Onsager's bound for 50 line charges in a quartic trap

50 classical line charges (or point vortices) move in a plane, each of charge q = 1. A pair at distance r has the energy −qq′ ln r, and the trap gives each particle ρ⁴/4 − 2ρ²/2, where ρ is its distance from the centre. Enclose the lowest energy E₀.

Bounds are rounded outwards (lower ones down, upper ones up). Gaps come from the printed bounds.

Onsager's idea is to smear each charge over a disc of radius a. By Newton's theorem that can only lower the repulsions, and it adds the self-energy q²(1/8 − ½ ln a). The result is a charged fluid, whose energy is convex in its density, so it can't lie below the fluid's equilibrium.

Averaging over the disc takes ρ² to ρ² + (1/2)a² and ρ⁴ to ρ⁴ + 2a²ρ² + (1/3)a⁴. With a = 0.32 (the best in a scan by steps of 0.01), a disc in the well W = ρ⁴/4 − 2.1024ρ²/2 thus has the true trap energy minus 0.052948. In equilibrium Gauss's law puts the charge y = ρW′ = ρ⁴ − 2.1024ρ² within ρ, so the fluid runs from ρ = 1.45 to R = 2.86356, where y = 50. Its energy ∫ (−y ln ρ + W) dy is the rise of 0.1875ρ⁸ − 1.2264ρ⁶ + 1.65753ρ⁴ between them, less 1250 ln R, which is −1031.696 with the unrounded edges and coefficients. Correcting 50 trap energies, and removing 50 self-energies of 0.69472, gives E₀ ≥ −1063.785. These other radii do worse:
a | coefficient of ρ²/2 | inner edge | outer edge | self-energy | lower bound
0.02 | −2.0004 | 1.414 | 2.853 | 2.081 | −1120.76
0.12 | −2.0144 | 1.419 | 2.855 | 1.1851 | −1077.66
0.22 | −2.0484 | 1.431 | 2.858 | 0.8821 | −1066.62
0.42 | −2.1764 | 1.475 | 2.871 | 0.5588 | −1065.94
0.52 | −2.2704 | 1.507 | 2.88 | 0.452 | −1071.96
0.72 | −2.5184 | 1.587 | 2.905 | 0.2893 | −1093.77

The best of 300 numerical descents gives −1063.785 ≤ E₀ ≤ −1062.795. Its particles lie at these ρ:
fluid | crystal | 2a | median distance to the nearest particle
1.45–2.86 | 18 at 2.02, 32 at 2.61–2.63 | 0.64 | 0.51

Overlapping discs account for 12.5% of the gap (uncertified, from unrounded values): 50 pairs within 0.64, the closest at 0.51. The rest is the smeared crystal's energy above the fluid's. Relative to Σq² = 50, the gap is 2.0%.